Weighted Anderson clusters for the spin-½ Heisenberg ladder with decorated rungs

Each cell n ∈ ℤ has spins aₙ, bₙ and cₙ of length ½ (ħ = 1), and

H = Σₙ [aₙ·aₙ₊₁ + cₙ·cₙ₊₁ + aₙ·bₙ + bₙ·cₙ].

Bound the ground-state energy per cell, e, by sharing each coupling among its copies in a finite cluster, equally and then optimally.

Gaps and percentage ranges come from the printed, rounded bounds, and the ranges are rounded outwards (lower ends down, upper ends up).

If the translates of K add up to H, then e is at least K's lowest level. All bounds are verified and rounded outwards. On the consecutive sites c₁, a₂, b₂, c₂, a₃ (written c₁…a₃), equal shares give

K = a₂·a₃ + c₁·c₂ + a₂·b₂ + b₂·c₂.

The sectors of K begin at −1.928 for total spin ½ (5 multiplets), −0.809 for 3/2 (4) and 1 for 5/2 (1). The lowest is a root of 4λ³ + 8λ² − λ − 3. So e ≥ −1.928.

On a₁…a₃, equal shares give

K = (1/2) (a₁·a₂ + a₂·a₃ + a₁·b₁ + a₂·b₂ + b₁·c₁ + b₂·c₂) + c₁·c₂.

The sectors of K begin at −1.799 for total spin ½ (14 multiplets), −1.372 for 3/2 (14), −0.341 for 5/2 (6) and 1 for 7/2 (1). So e ≥ −1.799.

The lowest multiplet has ⟨a₁·a₂⟩ = −0.30 and ⟨a₂·a₃⟩ = −0.46; ⟨a₁·b₁⟩ = −0.60 and ⟨a₂·b₂⟩ = −0.43; ⟨b₁·c₁⟩ = −0.265 and ⟨b₂·c₂⟩ = −0.290. To first order, moving part of a positive coupling to a copy with a higher mean raises the level, though the joint optimum need not follow this for every copy. Optimizing and rounding gives

K = 0.5 a₁·a₂ + 0.5 a₂·a₃ + c₁·c₂ + 0.1 a₁·b₁ + 0.9 a₂·b₂ + 0.3 b₁·c₁ + 0.7 b₂·c₂.

The sectors of K begin at −1.771 for total spin ½, −1.626 for 3/2, −0.532 for 5/2 and 1 for 7/2. So e ≥ −1.771.

Matrix-product states of bond dimension χ give e ≤ −1.294 (χ = 2), −1.499 (χ = 4), −1.527 (χ = 8), −1.535 (χ = 16) and −1.537 (χ = 32 to 48). For 12 of the 26 clusters tried, picked by their results, the table has the lower bound with equal shares, that level's total spin, and the bound with optimized shares. A gap is the distance to −1.537 as a fraction of |e| ≈ 1.537.

cluster | spins | states | equal shares | total spin | gap | optimized | gap | time
c₁…a₃ | 5 | 32 | −1.928 | ½ | 25% | −1.928 | 25% | 0.01 s
a₁…c₂ | 6 | 64 | −1.928 | 0 | 25% | −1.928 | 25% | 0.02 s
a₁…a₃ | 7 | 128 | −1.799 | ½ | 17% | −1.771 | 15% | 0.06 s
c₁…a₄ | 8 | 256 | −1.751 | 0 | 14% | −1.671 | 8.7% | 0.1 s
a₁…c₃ | 9 | 512 | −1.663 | ½ | 8.2% | −1.620 | 5.4% | 0.1 s
a₁…a₄ | 10 | 1024 | −1.690 | 0 | 10% | −1.619 | 5.3% | 0.2 s
b₁…b₄ | 10 | 1024 | −1.750 | 0 | 14% | −1.650 | 7.4% | 0.2 s
c₁…c₄ | 10 | 1024 | −1.690 | 0 | 10% | −1.619 | 5.3% | 0.3 s
c₁…a₅ | 11 | 2048 | −1.660 | ½ | 8.0% | −1.602 | 4.2% | 0.2 s
a₁…c₄ | 12 | 4096 | −1.655 | 0 | 7.7% | −1.597 | 3.9% | 0.7 s
a₁…a₅ | 13 | 8192 | −1.630 | ½ | 6.1% | −1.583 | 3.0% | 1 s
c₁…a₆ | 14 | 16384 | −1.645 | 0 | 7.0% | −1.580 | 2.8% | 5 s

So −1.580 ≤ e ≤ −1.537. The lower bound comes from the row c₁…a₆, whose shares are listed below. Optimized, a₁…c₃ already beats the −1.630 of 13 spins with equal shares. The cluster b₁…b₄, which cuts a₁·a₂, c₀·c₁, a₁·b₁ on the left and a₄·a₅, c₃·c₄, b₄·c₄ on the right, leaves an optimized gap of 0.113, which is 1.4 times the 0.082 of a₁…a₄, which cuts a₀·a₁, c₀·c₁ on the left and a₄·a₅, c₃·c₄, a₄·b₄ on the right. On c₁…a₅ optimizing gains 0.058. With the rest kept equal, reweighting aₙ·aₙ₊₁ alone recovers 26% of the unrounded gain; cₙ·cₙ₊₁ alone, 26%; aₙ·bₙ alone, 28%; bₙ·cₙ alone, 28% (separate gains need not add up).

On c₁…a₆, the rounded shares below, listed from left to right, prove e ≥ −1.580. At the optimum, some state of the lowest level gives all copies of a term one mean. The means are uncertified.

term | copies' means at equal shares | new shares | common mean at the optimum | trial state
aₙ·aₙ₊₁ | −0.32, −0.36, −0.27, −0.58 | 0.2, 0.42, 0.3, 0.08 | −0.351 | −0.327
cₙ·cₙ₊₁ | −0.58, −0.27, −0.36, −0.32 | 0.08, 0.3, 0.42, 0.2 | −0.351 | −0.327
aₙ·bₙ | −0.58, −0.43, −0.46, −0.30 | 0.05, 0.4, 0.43, 0.12 | −0.439 | −0.442
bₙ·cₙ | −0.30, −0.46, −0.43, −0.58 | 0.12, 0.43, 0.4, 0.05 | −0.439 | −0.442

The classical energy is −1, so fluctuations deepen it by 53.7 to 58.0%. Linear spin-wave theory gives −1.4850, above [−1.580, −1.537].

With coupling J on bₙ·cₙ, the cluster a₁…a₃ has these rounded best shares. The upper bounds use χ ≤ 16.

J | equal-share bound | shares of aₙ·aₙ₊₁ | aₙ·bₙ | bₙ·cₙ | e ≥ | e ≤
0.25 | −1.684 | 0.5, 0.5 | 0.1, 0.9 | 0.1, 0.15 | −1.642 | −1.314
0.5 | −1.704 | 0.5, 0.5 | 0.1, 0.9 | 0.2, 0.3 | −1.665 | −1.361
1.5 | −1.985 | 0.5, 0.5 | 0.25, 0.75 | 0.5, 1 | −1.972 | −1.793
2 | −2.251 | 0.5, 0.5 | 0.25, 0.75 | 0.75, 1.25 | −2.244 | −2.104